A particle in a wavy disc with the harmonics 2, 3 and 6

A hard wall follows (1.25ρ cos t, ρ sin t), with ρ = 1 − 0.1 cos 2t + 0.1 cos 3t + 0.05 cos 6t. Bound the lowest eigenvalue λ of the continuum −∇² inside.

Bounds, including those on the sums u and v, are rounded outwards (lower ones down, upper ones up). Percentages come from the printed bounds.

The area is 1.2640625π, so Faber–Krahn gives λ ≥ 4.575. In polar coordinates, these two sums solve −∇²ψ = k²ψ exactly, for k = 2.15 and 2.23:

u = J₀(2.15r) − 0.03 J₁(2.15r) cos θ + 0.07 J₂(2.15r) cos 2θ + 0.53 J₃(2.15r) cos 3θ − 0.3 J₄(2.15r) cos 4θ + 1.6 J₅(2.15r) cos 5θ + 13 J₆(2.15r) cos 6θ + 37 J₇(2.15r) cos 7θ + 110 J₈(2.15r) cos 8θ
v = J₀(2.23r) − 0.02 J₁(2.23r) cos θ − 0.03 J₂(2.23r) cos 2θ + 0.45 J₃(2.23r) cos 3θ − 0.63 J₄(2.23r) cos 4θ + 0.97 J₅(2.23r) cos 5θ + 7.4 J₆(2.23r) cos 6θ + 27 J₇(2.23r) cos 7θ + 49 J₈(2.23r) cos 8θ

Along the part of the wall that symmetry doesn't repeat, with each term rounded to three decimals and left out if that gives zero:

t | r, θ | u on the wall | v on the wall
0° | 1.313, 0.0° | −0.194 − 0.012 + 0.034 + 0.147 − 0.033 + 0.053 + 0.107 + 0.063 + 0.034 = 0.199 | −0.234 − 0.007 − 0.015 + 0.133 − 0.077 + 0.038 + 0.074 + 0.059 + 0.020 = −0.009
15° | 1.215, 12.1° | −0.103 − 0.014 + 0.029 + 0.102 − 0.017 + 0.019 + 0.021 + 0.004 − 0.002 = 0.039 | −0.147 − 0.009 − 0.013 + 0.093 − 0.040 + 0.013 + 0.015 + 0.003 − 0.001 = −0.086
30° | 1.073, 24.8° | 0.052 − 0.015 + 0.019 + 0.026 + 0.003 − 0.012 − 0.030 − 0.017 − 0.007 = 0.019 | 0.006 − 0.009 − 0.008 + 0.024 + 0.006 − 0.009 − 0.021 − 0.016 − 0.004 = −0.031
45° | 1.052, 38.7° | 0.076 − 0.013 + 0.006 − 0.040 + 0.014 − 0.019 − 0.019 + 0.004 = 0.009 | 0.031 − 0.008 − 0.003 − 0.037 + 0.034 − 0.014 − 0.014 + 0.002 = −0.009
60° | 1.068, 54.2° | 0.058 − 0.009 − 0.009 − 0.091 + 0.013 + 0.028 + 0.015 + 0.002 = 0.007 | 0.012 − 0.006 + 0.004 − 0.084 + 0.032 + 0.020 + 0.014 + 0.001 = −0.007
75° | 1.035, 71.5° | 0.097 − 0.005 − 0.022 − 0.073 − 0.004 + 0.018 + 0.010 − 0.010 − 0.005 = 0.006 | 0.051 − 0.003 + 0.010 − 0.067 − 0.010 + 0.013 + 0.007 − 0.009 − 0.003 = −0.011
90° | 1.050, 90.0° | 0.079 − 0.028 − 0.016 − 0.031 + 0.006 = 0.010 | 0.033 + 0.013 − 0.037 − 0.022 + 0.004 = −0.009
105° | 1.179, 108.5° | −0.065 + 0.005 − 0.025 + 0.097 − 0.006 − 0.033 + 0.021 + 0.024 − 0.013 = 0.005 | −0.110 + 0.003 + 0.011 + 0.089 − 0.015 − 0.024 + 0.015 + 0.022 − 0.008 = −0.017
120° | 1.282, 125.8° | −0.166 + 0.007 − 0.010 + 0.134 + 0.024 − 0.001 + 0.077 − 0.051 + 0.008 = 0.022 | −0.208 + 0.005 + 0.005 + 0.122 + 0.057 − 0.001 + 0.053 − 0.047 + 0.005 = −0.009
135° | 1.212, 141.3° | −0.099 + 0.011 + 0.007 + 0.055 + 0.023 + 0.036 − 0.043 + 0.012 = 0.002 | −0.144 + 0.007 − 0.003 + 0.050 + 0.054 + 0.026 − 0.030 + 0.007 = −0.033
150° | 1.073, 155.2° | 0.052 + 0.015 + 0.019 − 0.026 + 0.003 + 0.012 − 0.030 + 0.017 − 0.007 = 0.055 | 0.006 + 0.009 − 0.008 − 0.024 + 0.006 + 0.009 − 0.021 + 0.016 − 0.004 = −0.011
165° | 1.041, 167.9° | 0.090 + 0.016 + 0.026 − 0.072 − 0.010 − 0.009 + 0.009 − 0.001 − 0.001 = 0.048 | 0.045 + 0.010 − 0.011 − 0.067 − 0.024 − 0.007 + 0.006 − 0.001 = −0.049
180° | 1.063, 180.0° | 0.064 + 0.016 + 0.029 − 0.094 − 0.016 − 0.021 + 0.033 − 0.016 + 0.007 = 0.002 | 0.019 + 0.011 − 0.013 − 0.087 − 0.039 − 0.015 + 0.023 − 0.015 + 0.004 = −0.112

A fine grid with a bound on the second derivative proves u ≥ 0.0015 and v ≤ −0.0064 on the whole wall. As v(0) = 1, a nodal domain of v lies inside, so λ ≤ 2.23² = 4.9729. If u were negative somewhere inside, that nodal domain would have the level 2.15², and so by Faber–Krahn an area of at least 1.251π. For r ≤ 0.15, |Jₘ(x)| ≤ (x/2)ᵐ/m! gives u ≥ J₀(0.3225) − 0.007 > 0. The remaining area 1.2415625π is too small. So u is positive, and by Barta λ ≥ 2.15² = 4.6225. Linear programs for the coefficients, which must leave a margin for the gaps in the grid, give:

highest order | lower | upper | gap/upper | time
0 | 3.35 | 5.49 | 39% | 0.2 s
1 | 3.45 | 5.47 | 37% | 0.3 s
2 | 3.55 | 5.40 | 34% | 0.3 s
4 | 4.42 | 5.07 | 13% | 0.5 s
7 | 4.62 | 4.93 | 6.3% | 0.8 s
11 | 4.72 | 4.85 | 2.7% | 1.1 s
17 | 4.765 | 4.797 | 0.67% | 1.6 s

The best lower bound, 4.765, beats Faber–Krahn by 4.2%.